A parabolic quantum dot with Dresselhaus coupling in a magnetic field

An electron in the continuum plane has H = ½π² + 1.125r² + (1/3)(σ_xπ_x − σ_yπ_y), with π = p + 2(−y, x) for a field B = 4, Pauli matrices σ and ħ = m = e = 1. Enclose E, the lowest level with J = L_z − σ_z/2 = 3/2.

Bounds, including intermediate ones, are rounded outwards (lower ones down, upper ones up). Relative gaps and percentages come from the printed numbers.

The Fock–Darwin frequencies are Ω = √(2.25 + 4) = 2.5 and Ω ± B/2 = 4.5 and 0.5. With n₊ and n₋ circular quanta, L_z = n₊ − n₋ and the energy is 2.5 + 4.5n₊ + ½n₋. The coupling raises n₊ while turning ↓ to ↑, with the squared element (1/3·4.5)²(n₊ + 1)/2.5 = 0.9(n₊ + 1), and raises n₋ while turning ↑ to ↓, with (1/90)(n₋ + 1). The sector is a chain with energies aᵢ and bonds bᵢ from i to i + 1:
i | n₊, n₋, spin | aᵢ | bᵢ²
0 | 1, 0, ↓ | 7 | 1.8
1 | 2, 0, ↑ | 11.5 | 1/90
2 | 2, 1, ↓ | 12 | 2.7
3 | 3, 1, ↑ | 16.5 | 1/45
4 | 3, 2, ↓ | 17 | 3.6
5 | 4, 2, ↑ | 21.5 | 1/30

Read as a gauge field, the coupling costs 1/9, and the diamagnetic inequality gives H ≥ 1.5 − 1/9 = 25/18. Completing a square on each mode instead leaves 2.5 − 0.2 for ↓ and 2.5 − 1/45 for ↑, so H ≥ 2.3.

Cutting the chain gives upper bounds. For lower bounds, Cauchy–Schwarz trades each bond b of the tail for shifts −w and −b²/w of its two sites. If the tail then stays above ε, there are at most as many levels below ε as negative pivots dᵢ = aᵢ − ε − bᵢ²/dᵢ₊₁.

Keep 3 sites, with w alternating between 0.28 and 0.0023 from b₂ on. Site 3 becomes 16.5 − 0.0023 − 2.7/0.28 ≥ 6.8548428, and site 4 becomes 17 − 0.28 − (1/45)/0.0023 ≥ 7.0581642. Every two sites these rise by 1.8 and 0.17. At ε = 6.6302085:
  d₂ = 5.3697915 − 0.28 ≈ 5.08979
  d₁ = 4.8697915 − (1/90)/5.08979 ≈ 4.86760848
  d₀ = 0.3697915 − 1.8/4.86760848 ≈ 0.000000050
With no negative pivots, E ≥ 6.6302085. The plain cut at ε = 6.6302166 has
  d₂ = 5.3697834
  d₁ = 4.8697834 − (1/90)/5.36978 ≈ 4.86771421
  d₀ = 0.3697834 − 1.8/4.86771421 ≈ −0.000000018
With one negative pivot, E ≤ 6.6302166.

Keep 4 sites, with w alternating between 0.0023 and 0.25 from b₃ on. Site 4 becomes 17 − 0.25 − (1/45)/0.0023 ≥ 7.0881642512, and site 5 becomes 21.5 − 0.0023 − 3.6/0.25 ≥ 7.0977000000. Every two sites these rise by 0.17 and 1.4. At ε = 6.6302087389:
  d₃ = 9.8697912611 − 0.0023 ≈ 9.8674913
  d₂ = 5.3697912611 − 2.7/9.8674913 ≈ 5.09616548
  d₁ = 4.8697912611 − (1/90)/5.09616548 ≈ 4.86761097258
  d₀ = 0.3697912611 − 1.8/4.86761097258 ≈ 0.000000000019
With no negative pivots, E ≥ 6.6302087389. The plain cut at ε = 6.6302087409 has
  d₃ = 9.8697912591
  d₂ = 5.3697912591 − 2.7/9.869791259 ≈ 5.0962292425
  d₁ = 4.8697912591 − (1/90)/5.0962292425 ≈ 4.867610997855
  d₀ = 0.3697912591 − 1.8/4.867610997855 ≈ −0.000000000060
With one negative pivot, E ≤ 6.6302087409.

In exact arithmetic, with gaps relative to the oscillator energy 2.5:
sites | first w | lower | upper | relative gap | seconds
1 | 0.37 | 6.62 | 7.01 | 0.16 | 0.03
2 | 0.0023 | 6.63020 | 6.63037 | 6.8e-5 | 0.04
3 | 0.28 | 6.6302085 | 6.6302166 | 3.2e-6 | 0.06
4 | 0.0023 | 6.6302087389 | 6.6302087409 | 8.0e-10 | 0.06

The eigenstate's weights on sites 0 to 3 are about 0.9293, 0.0706, 3.0e-5 and 8.4e-7 (uncertified). They give ⟨σ_z⟩ ≈ −0.859. Second-order perturbation theory from site 0 gives 7 − 1.8/4.5 ≈ 6.6000, which is below the best lower bound by 1.2% of 2.5.

The lowest level at six values of J:
J | without the coupling | lower | upper
3/2 | 7 | 6.63020 | 6.63021
1/2 | 2.5 | 2.30808 | 2.30809
−1/2 | 2.5 | 2.46847 | 2.46848
−3/2 | 3 | 2.94156 | 2.94157
−5/2 | 3.5 | 3.41768 | 3.41769
−7/2 | 4 | 3.89599 | 3.89600
Of these, J = 1/2 is the lowest. Any other J has n₊ ≥ 2 or n₋ ≥ 4, so its quanta carry at least 2. Completing squares with a share 0.3 of that energy absorbs the coupling, and leaves at least 2.5 + 0.7·2 + min(−0.2/0.3, −(1/45)/0.3) ≥ 3.233, so J = 1/2 is the ground state.